Certifying the spin gap of a C₁₄H₁₂ hydrocarbon with two hexagons in the Hubbard model

The molecule is C₁₄H₁₂, with the SMILES C=C1C(=C)C(=C)C2=CC=CC=C2C1=C. Its 14 carbons, numbered in that order, have one π orbital each, and the 15 bonds are 1–2–3–4, 5–6, 7–8–…–14, 2–13, 3–5, 5–7 and 7–12. The Hamiltonian is H = −Σ tᵢⱼhᵢⱼ + U Σ nᵢ↑nᵢ↓, where hᵢⱼ = Σσ (c†ᵢσ cⱼσ + h.c.) hops along a bond. The hopping tᵢⱼ is 1.1 on 1–2, 3–4, 5–6 and 13–14, 0.9 on 2–3, 2–13, 3–5, 5–7 and 12–13, and 1 on the other bonds, with U = 2.

For 14 π electrons in this finite lattice model, E(M) is the lowest energy with Sᶻ = M, that is, with total spin at least M. Is the ground state a singlet, and by what margin?

Bounds are rounded outwards (lower ones down, upper ones up). Gaps and percentages come from the rounded numbers.

The Hückel levels are ±2.3814, ±1.8599, ±1.6336, ±1.2289, ±0.9369, ±0.5930 and ±0.5927, so 14 free electrons close a shell below a gap of 1.1854. Atom by atom, the frontier orbitals are (0.52, 0.28, −0.28, −0.52, 0.17, 0.31, 0.01, −0.14, −0.09, 0.09, 0.14, −0.01, −0.17, −0.31) at −0.5927 and (0.52, −0.28, −0.28, 0.52, −0.17, 0.31, 0.01, 0.14, −0.09, −0.09, 0.14, 0.01, −0.17, 0.31) at 0.5927. Atoms 1, 3, 6, 7, 9, 11 and 13 form one sublattice, against seven in the other, so Lieb's theorem gives S = 0, but not the size of the gap.

Free electrons have −18.45 at M = 0 and −17.27 at M = 1. With the interaction, matrix-product states of bond dimension 200 give E(0) ≤ −12.538 and E(1) ≤ −11.726.

The trial states suggest Δ = E(1) − E(0) ≈ 0.812, but a positive lower bound on Δ needs a lower bound on E(1) above −12.538. We minimize ⟨H⟩ over moments for which ⟨A†B⟩ is a positive semidefinite matrix, and verify the dual solution in interval arithmetic. The sector enters as ⟨A†Z⟩ = 0 for Z = Σnᵢ − 14 and, for M = 1, the total Sᶻ − 1. Moments are averaged over particle–hole conjugation and the twofold symmetry of H. Rung 0 draws A and B from 1, cᵢσ, nᵢ, nᵢ↑nᵢ↓, cᵢ↑cᵢ↓ and the spins Sᵢ, and each later rung adds a family, all together with adjoints, spin-rotated images and i ↔ j.

rung | added | moments | seconds | E(0) ≥ | E(1) ≥ | Δ ≥ | Δ ≤
0 | – | 231 and 399 | 0.2 | −18.453 | −17.268 | −4.730 | 6.727
1 | nᵢ↓cᵢ↑ on the 14 atoms | 301 and 539 | 0.4 | −13.016 | −12.536 | 0.002 | 1.290
2 | Sᶻᵢcⱼ↑ + S⁻ᵢcⱼ↓ on the 15 bonds | 581 and 1126 | 2.0 | −12.729 | −12.094 | 0.444 | 1.003
3 | Sᶻᵢcₖ↑ + S⁻ᵢcₖ↓ on the 22 pairs i, k two bonds apart | 1356 and 2724 | 16 | −12.647 | −12.033 | 0.505 | 0.921
4 | nᵢcⱼ↑ on the 15 bonds | 2026 and 4142 | 66 | −12.638 | −11.987 | 0.551 | 0.912

Rung 1 is the first to prove Δ > 0, and the last bracket is 44% as wide as the expected gap. So the ground state is a singlet, and these bounds put every other spin at least 0.551 higher. The differences of each rung's two lower bounds, 0.480, 0.635, 0.614 and 0.651 from rung 1 on, are only estimates. At rung 2, a rotation-invariant mixture with only ⟨S²⟩ ≥ 2 has 581 moments and gives E(1) ≥ −12.729, a loss of 0.635.

Some uncertified moments at rung 4, beside the symmetry-averaged trial states', are:

moment | M = 0, optimum | M = 0, trial | M = 1, optimum | M = 1, trial
⟨Sᶻ₁⟩ | 0.000 | 0.000 | 0.172 | 0.210
⟨Sᶻ₂⟩ | 0.000 | 0.000 | 0.031 | 0.040
⟨Sᶻ₅⟩ | 0.000 | 0.000 | 0.027 | 0.029
⟨Sᶻ₆⟩ | 0.000 | 0.000 | 0.170 | 0.164
⟨Sᶻ₇⟩ | 0.000 | 0.000 | 0.043 | 0.029
⟨Sᶻ₈⟩ | 0.000 | 0.000 | 0.023 | 0.007
⟨Sᶻ₉⟩ | 0.000 | 0.000 | 0.035 | 0.019
⟨h₁₂⟩ | 1.607 | 1.630 | 1.279 | 1.209
⟨h₂₃⟩ | 0.660 | 0.634 | 0.828 | 0.851
⟨h₂,₁₃⟩ | 0.658 | 0.634 | 0.824 | 0.827
⟨h₅₆⟩ | 1.595 | 1.627 | 1.291 | 1.303
⟨h₅₇⟩ | 0.681 | 0.647 | 0.819 | 0.765
⟨h₇₈⟩ | 1.195 | 1.206 | 1.133 | 1.154
⟨h₇,₁₂⟩ | 1.122 | 1.144 | 0.988 | 1.045
⟨h₈₉⟩ | 1.265 | 1.273 | 1.260 | 1.291

For other values of U the first rungs give these lower bounds on Δ.

U | E(0) ≤ | E(1) ≤ | difference | rung 1 | rung 2
1 | −15.223 | −14.239 | 0.984 | 0.568 | 0.786
4 | −8.663 | −8.101 | 0.562 | −0.769 | −0.091
8 | −4.942 | −4.656 | 0.286 | −1.052 | −0.374
16 | −2.574 | −2.431 | 0.143 | −0.725 | −0.276